Second-order bounds on the dipole moment μ_z of HSiN

HSiN is linear, in the order H–Si–N along z. It has Si–H = 1.49 Å and Si–N = 1.57 Å. Ĥ is the Coulomb Hamiltonian of 10 electrons (12 more are frozen) in 9 orbitals: 5σ² 6σ² 7σ² 2π⁴ of Hartree–Fock (RHF) in cc-pVDZ, and the 4 virtual combinations closest to the STO-3G space. Its rounded integrals define a finite-basis problem, not the continuum one. Energies are in Eh, with totals counted from E(RHF) = −343.798 Eh. The Fock levels are 5σ −1.020 (72% on N), 6σ −0.675 (50% on Si), 7σ −0.450 (74% on N), 2π −0.366 (62% on N), 8σ 0.179 (45% on Si), 3π 0.202 (63% on Si) and 9σ 0.782 (61% on Si). Percentages are uncertified weights of orbitals on atoms and, below, of vectors in excitations i → a of the RHF determinant (only the largest are listed).

ψ is the lowest of 1436 ¹A₁ states (in C₂v), and A is the dipole moment μ_z, Σqz over all charges q, about the centre of nuclear charge (in D). Operators are projected on these states. Enclose ⟨A⟩ in ψ with a width quadratic in the error of the trial states φ: Ritz vectors in the Hartree–Fock determinant's Krylov spaces. A sharp floor under the second level may be used. Bounds are rounded outwards. Widths are taken from the printed bounds; other table entries, intermediate steps and diagnostics use unrounded values.

As exceptions, shares of the width and ratios quoted in the text come from the printed numbers. The bound s on the sine of φ's angle to ψ is rounded up.

The one-electron matrix of A has the rounded eigenvalues −7.48, −5.21 (×2), −3.91, −0.14, 1.82 (×2), 4.86, 9.62, and the frozen electrons add 9.81. Filling the unrounded ones from either end with 5 pairs gives A₋ = −34.2 ≤ A ≤ A₊ = 45.8. The second ¹A₁ level (90% 2π → 3π), rounded down, is β = 0.123. A verified Cholesky factorization of Ĥ − β plus a rank-one term proves that only ψ lies below it (this step needs the whole matrix, and is not timed below). Let E and a be the means in φ, r = (Ĥ − E)φ, σ = ‖r‖ and f = (A − a)φ. By Temple and Eckart, the sine of φ's angle to ψ is at most s = σ/√(σ² + (β − E)²).

For x ⊥ φ, subtracting [Ĥ, |x⟩⟨φ| − |φ⟩⟨x|] from A leaves ⟨A⟩ unchanged since ψ is an eigenstate (the hypervirial theorem). In φ, the mean becomes a′ = a − 2⟨r, x⟩ and the spread ρ = ‖f − Kx‖, where K is Ĥ − E projected off φ. Splitting ψ along and across φ then puts ⟨A⟩ between a′ ∓ 2sρ + s²(A∓ − a′ ∓ 2σ‖x‖), and solving Kx ≈ f removes the term linear in s.

Krylov 12 has E = −0.1479 and σ = 0.003005, so s = 0.003005/√(0.003005² + 0.2709²) ≈ 0.0111. It has a = −4.4374, ‖f‖ = 6.516 and ⟨r, f⟩ = −4.21×10⁻⁵. On f, K has mean 0.57363 and root mean square 0.59428, so the best multiple is x = (0.57363/0.59428²) f = 1.62 f, with ρ = 6.516×√(1 − (0.57363/0.59428)²) ≈ 1.70. With x minimizing ρ among m vectors f, Kf, …:
m | ms | ρ | ‖x‖ | a′ | 2sρ | lower | upper
0 | – | 6.52 | 0 | −4.4374 | 0.145 | −4.59 | −4.28
1 | 4 | 1.70 | 10.6 | −4.4373 | 0.0378 | −4.479 | −4.393
2 | 9 | 0.849 | 11.5 | −4.4364 | 0.0188 | −4.459 | −4.411
4 | 15 | 0.406 | 11.9 | −4.4363 | 0.00900 | −4.449 | −4.421
8 | 22 | 0.114 | 12.1 | −4.4353 | 0.00253 | −4.442 | −4.426
16 | 32 | 0.00523 | 12.1 | −4.4348 | 0.000116 | −4.439 | −4.428
32 | 50 | 9.62×10⁻⁷ | 12.1 | −4.4348 | 2.13×10⁻⁸ | −4.4386 | −4.4286

At m = 16 the bounds are −4.4348 − 0.000116 − 0.000123×(29.77 + 0.073) and −4.4348 + 0.000116 + 0.000123×(50.23 + 0.073). The two terms in ρ are then 2.1% of the width, against 94% at m = 0. The last x is 43% 7σ → 8σ, 27% 2π → 3π and 7.0% 6σ → 8σ, and its largest contributions to a′ − a are 0.0063 (7σ → 8σ), −0.0058 (2π → 3π) and 0.0011 (6σ → 8σ).

Diagonalization gives −4.43481, from which these errors are counted. Each row uses the first m within 15% of its best width, and the last column divides its width by 0.914, the distance from RHF's −5.349 to the uncertified true −4.435 (A₋ or A₊ marks a bound no better than that):
φ | dimension | σ | s | error of a | of the last a′ | width at m = 0 | m used | lower | upper | relative width
RHF | 1 | 0.448 | 0.965 | −0.91 | 0.38 | 80 | 0 | A₋ | A₊ | 88
Krylov 2 | 2 | 0.224 | 0.683 | −0.69 | 0.015 | 58 | 2 | −24 | 25 | 54
Krylov 4 | 4 | 0.0871 | 0.311 | −0.38 | −0.018 | 17 | 4 | −8.1 | 1.0 | 10
Krylov 6 | 6 | 0.0448 | 0.165 | −0.22 | −0.0096 | 6.5 | 8 | −5.4 | −3.0 | 2.6
Krylov 8 | 8 | 0.0222 | 0.0818 | −0.076 | −0.0016 | 2.7 | 8 | −4.67 | −4.07 | 0.66
Krylov 12 | 12 | 0.00301 | 0.0111 | −0.0026 | −3.0×10⁻⁵ | 0.31 | 16 | −4.439 | −4.428 | 0.012
Krylov 16 | 16 | 0.000702 | 0.00260 | −0.00040 | −3.7×10⁻⁶ | 0.069 | 16 | −4.43505 | −4.43445 | 0.00066

For RHF the commutator gains less than 15%. From Krylov 2 to Krylov 16, s falls 260-fold, the plain width 840-fold and the corrected one 82000-fold. The RHF value, −5.348539, is first excluded by Krylov 8, and Krylov 16 proves that correlation in this space raises ⟨A⟩ by 0.91348 to 0.91409 D. ⟨A⟩ is negative, as Krylov 6 is the first to prove, so that the N end is the negative one. Of the uncertified shift, 0.914, changes of occupation (chiefly 6σ −0.029, 7σ −0.055, 2π −0.166, 8σ +0.073 and 3π +0.172) supply 0.756. The other 0.158 is off-diagonal, A_pq times the density matrix, with its largest terms from 7σ–8σ (2×3.55×0.0347 ≈ 0.25), 2π–3π (4×3.31×0.0169 ≈ 0.22) and 6σ–8σ (2×1.70×(−0.0285) ≈ −0.097).

Changing Si–N from 1.57 Å, with new orbitals, Krylov 16 gives:
Si–N | RHF | range | s | m | ρ | a′ | lower | upper
1.40 Å | −5.37 | [−31.5, 42.8] | 0.0038 | 16 | 0.0030 | −4.6201 | −4.6205 | −4.6193
1.80 Å | −5.26 | [−37.6, 50.3] | 0.011 | 16 | 0.0031 | −4.090 | −4.095 | −4.084
2.10 Å | −4.94 | [−41.9, 57.1] | 0.042 | 16 | 0.025 | −3.52 | −3.59 | −3.41
2.50 Å | −5.69 | [−48, 67] | 0.29 | 8 | 0.69 | −3 | −8 | 4

So ⟨A⟩ rises at each step up to 2.10 Å.